Exactly solvable pieces for the spin-1/2 Heisenberg model on a four-coordinated cubic net, J = (1, 1/3)

Spins 1/2 sit on an infinite four-coordinated cubic net. Its 3D cell has eight sites (A1 to A8), and A8(0,0,1) is A8 shifted by (0,0,1) cells. Each cell's 16 bonds form two symmetry classes:
class 1, J₁ = 1: A1–A2, A1–A3, A1–A4, A2–A5, A2–A6, A3–A5, A3–A7, A4–A6, A4–A7, A5–A8, A6–A8, A7–A8 (making 8-site groups)
class 2, J₂ = 1/3: A1–A8(0,0,1), A2–A7(0,−1,0), A3–A6(−1,0,0), A4–A5(1,1,1) (making dimers)
H = Σ J Sᵢ·Sⱼ counts each bond once, with ħ = 1. Bound the ground-state energy per site, e.

Decimal bounds are rounded outwards (lower ones down, upper ones up). Gaps and percentages come from the printed numbers.

Let cₖ be the mean of ⟨S·S⟩ over class k. The classes have 3/2 and 1/2 bonds per site, so e = (3/2)c₁ + (1/6)c₂. An operator inequality on a small piece, averaged over its symmetry copies, constrains c₁ and c₂ in any state. Minimizing e under such constraints gives a lower bound. A piece's sites are numbered as listed, and a sum of spins shares its letter with its quantum number.

Single bonds allow −3/4 ≤ c₁, c₂ ≤ 1/4, so e ≥ −5/4, with the optimum c = (−3/4, −3/4).

Stars.
(a) On the three-arm star {A1, A2, A3, A4}, K = S₂+S₃+S₄ and T = S₁+K give S₁·K = (1/2)T(T+1) − (1/2)K(K+1) − 3/8, with minimum −5/4 at (K, T) = (3/2, 1) (next −3/4 at (1/2, 0), then 1/4 at (1/2, 1)). Its three bonds of class 1 give 3c₁ ≥ −5/4, which the last optimum's −9/4 violates.
(b) On the four-arm star {A1, A2, A3, A4, A8(0,0,1)}, K = S₂+S₃+S₄+S₅ and T = S₁+K give S₁·K = (1/2)T(T+1) − (1/2)K(K+1) − 3/8, with minimum −3/2 at (K, T) = (2, 3/2) (next −1 at (1, 1/2), then 0 at (0, 1/2)). Its bonds 1–2, 1–3, 1–4 (class 1) and 1–5 (class 2) give 3c₁ + c₂ ≥ −3/2, which the last optimum's −3 violates.
By (a) and (b), e = (1/3)(3c₁) + (1/6)(3c₁ + c₂) ≥ −5/12 − 1/4 = −2/3, now at c = (−5/12, −1/4).

Complete multipartite pieces.
(c) On the square {A1, A5, A2, A3} (opposite corners first), K = S₁+S₂, L = S₃+S₄ and T = K+L give K·L = (1/2)T(T+1) − (1/2)L(L+1) − (1/2)K(K+1), with minimum −2 at (K, L, T) = (1, 1, 0) (next −1 at (1, 1, 1)). Its four bonds of class 1 give 4c₁ ≥ −2, which the last optimum's −5/3 satisfies.
They gain nothing, as c = (−5/12, −1/4) still satisfies the one inequality kept for these pieces.

Trial states give upper bounds.
Put A2, A3, A4 and A8 down and A1, A5, A6 and A7 up in every cell. Then 12 of 12 and 4 of 4 bonds are antiparallel, so c = (−1/4, −1/4) and e ≤ −5/12 < −0.4166.
On each antiparallel bond of class 1, with i up and j down, now apply exp(−2iθ SˣᵢSʸⱼ), and write s = sin θ, u = cos θ. These gates commute, and a partner of spin S shortens a site's mean spin by u^(2S). Summing 2S over a site's partners gives m = 3. With g = uᵐ⁻¹, a gated bond's ⟨S·S⟩ is multiplied by gᵢgⱼ + s(gᵢ + gⱼ), and any other's by u^(2S) for each partner that its ends don't share:
  c₁ = −(1/4)u⁴ − (1/2)su²
  c₂ = −(1/4)u⁶
At s = 0.33, c ≈ (−0.34555, −0.17690) and e ≤ −0.5478.
Or isolate the squares {A1, A5, A2, A3} and {A4, A8, A6, A7}, repeated in every cell. Rotation-averaged ground states make all other bonds vanish. On {A1, A5, A2, A3}, the levels are those of (c). So e ≤ (−2 × 2)/8 = −1/2 = −0.5.

Each row keeps the pieces above it, except in the last column. Gaps run from the exact fractions above to the −0.5478 of the gated state, relative to its magnitude.
pieces added | inequalities kept for these pieces (the strongest for each left side) | e ≥ | gap | e ≥ from these and single bonds
single bonds | 4 | −1.2500 | 128% | −1.2500
stars | 4 | −0.6667 | 22% | −0.6667
complete multipartite pieces | 1 | −0.6667 | 22% | −0.8750
The last column also rests on:
  for complete multipartite pieces, e = (1/6)c₂ + (3/8)(4c₁) ≥ −1/8 − 3/4 = −7/8
Of the inequalities kept in all rows together, two aren't printed above, as no bound in the table needs them.

So −0.6667 ≤ e ≤ −0.5478. The gated state leaves slack 0.2134 in (a) and 0.2865 in (b). Multiplied by 1/3 and 1/6, that is 60% and 40% of the gap of 0.1189. With e ≤ −0.5478, the inequalities above force −0.417 ≤ c₁ ≤ −0.297; c₂ ≥ −0.607. Separable pairs have c₁ ≥ −1/4, so there are entangled bonds in class 1.

Varying J₂ alone needs no new inequality. The bound is then a broken line:
J₂ | optimal c | e ≥
0 to 1 | (−5/12, −1/4) | −5/8 − (1/8)J₂
1 to 2 | (−1/4, −3/4) | −3/8 − (3/8)J₂